27 + 12 unequal charges on the sphere S⁵ with the Coulomb repulsion 1/r

39 classical particles lie on the unit sphere in ℝ⁶: 27 of kind A with charge q = 1 and 12 of kind B with charge q = 3. A pair at chord distance r has the energy qq′ times 1/r. Enclose the lowest total energy E₀.

Bounds are rounded outwards (lower ones down, upper ones up). Unless stated otherwise, gaps come from the printed bounds, and shares of the gap are rounded so that they add up.

With t = x·y = 1 − r²/2, two unit charges have f(t) = 1/(2 − 2t)^(1/2). The zonal polynomials of S⁵ are P₁ = t, P₂ = (6t² − 1)/5, P₃ = (8t³ − 3t)/5, P₄ = (80t⁴ − 48t² + 3)/35, … By the addition theorem, Σ_ij z_i z_j P_k(t_ij) ≥ 0 for any weights z.

First take z = q. Then any h = Σ c_k P_k ≤ f with c₁, c₂, … ≥ 0 gives E₀ ≥ [3969c₀ − 135h(1)]/2, as Σq = 63 and Σq² = 135. That is the Delsarte–Yudin problem for M = 147/5 ≈ 29.4 equal particles. If their low multipoles vanished, a particle's partners would have Σ t^j = M⟨t^j⟩ − 1, with the uniform average ⟨t^j⟩, that is −1, 3.9, −1, 0.8375, −1, … The best h of degree m touches f at the nodes t of their Gauss or Radau rule, with weights w, and proves 67.5 Σ w f. The table uses the unrounded t and w.
m | t (w) | f(t) | lower bound
1 | −0.035 (28.4) | 0.6950 | 1332.2
2 | −1 (3.62), 0.106 (24.78) | 0.5000, 0.7478 | 1372.9
3 | −0.488 (11.32), 0.265 (17.08) | 0.5796, 0.8249 | 1393.84
4 | −1 (0.24), −0.455 (11.62), 0.274 (16.53) | 0.5000, 0.5861, 0.8301 | 1394.49

A single h touches f at the same t for all pairs, whatever their charges. Instead give pairs of the kinds a and b their own h_ab = c_ab + Σ G_k[a, b] P_k ≤ f. If the matrices G_k are positive semidefinite, each multipole term T_k = ½ Σ_ij q_i q_j G_k[a_i, a_j] P_k(t_ij) is nonnegative, and E is a constant plus Σ_pairs qq′(f − h_ab) + Σ T_k. A certificate of degree 4, checked in interval arithmetic, is
h_AA = 0.76344 + 0.467 P₁ + 0.3334 P₂ + 0.2125 P₃ + 0.0826 P₄
h_AB = 0.75901 + 0.4409 P₁ + 0.2826 P₂ + 0.1426 P₃ + 0.0332 P₄
h_BB = 0.75331 + 0.4163 P₁ + 0.2396 P₂ + 0.0957 P₃ + 0.0134 P₄
The G_k pass an exact positivity test, with determinants 1.9×10⁻⁵, 2.0×10⁻⁵, 1.5×10⁻⁶, 4.6×10⁻⁶. The constant is qq′c_ab for each pair, less ½q² Σ_k G_k[a, a] for each particle:
E₀ ≥ 351 × 0.76344 + 972 × 0.75901 + 594 × 0.75331 − 13.5 × 1.0955 − 54 × 0.765 = 1397.09205.

Semidefinite programs give the best certificates. The middle columns are the dual optimum's nearest shell with at least 0.05 partners, as t (partners), and are uncertified.
degree | A around A | A around B | B around B | lower bound | seconds
1 | 0.002 (26) | −0.031 (27) | −0.065 (11) | 1332.5 | 0.07
2 | 0.169 (23.16) | 0.113 (22.79) | 0.054 (10.03) | 1373.4 | 0.1
4 | 0.463 (10.19) | 0.288 (16.27) | 0.143 (7.64) | 1397.11 | 0.2
5 | 0.452 (12.95) | 0.306 (11.98) | 0.153 (9.12) | 1397.500 | 0.2
9 | 0.453 (13.08) | 0.304 (11.85) | 0.156 (9.15) | 1397.501 | 0.5
16 | 0.453 (13.08) | 0.304 (11.85) | 0.156 (9.15) | 1397.501 | 0.8

The best of 800 numerical descents has its nearest pairs in these ranges (up to four in a row).
pairs | t (partners) | energy of all such pairs
A around A | 0.65 to 0.62 (0.3), 0.55 to −0.52 (24.96), −0.99 (0.74) | 268.338
A around B | 0.4 to 0.09 (13.5), −0.14 to −0.78 (13.5) | 706.941
B around B | 0.21 to 0.09 (7.67), −0.53 to −0.68 (3.33) | 423.124
So 1397.501 ≤ E₀ ≤ 1398.403. Relative to the correlation energy (the 89.32 saved over random positions), the gap is 4.4% with a single h of degree 4, and with matrices 74% at degree 1, 28% at 2, 1.4% at 4, 1.0% at 5, 1.0% at 9 and 1.0% at 16.

From unrounded values, the last gap comes from f − h on AB pairs (26%), f − h on AA pairs (25%), T₃ (11%), T₆ (11%) and other terms, each no larger (27% in all). In the degree-16 certificate, the top eigenvectors of G₁, G₂, …, times the charges, weight a B 2.81, 2.47, 1.89, 0.98, −0.21 times as much as an A, against the charge ratio 3.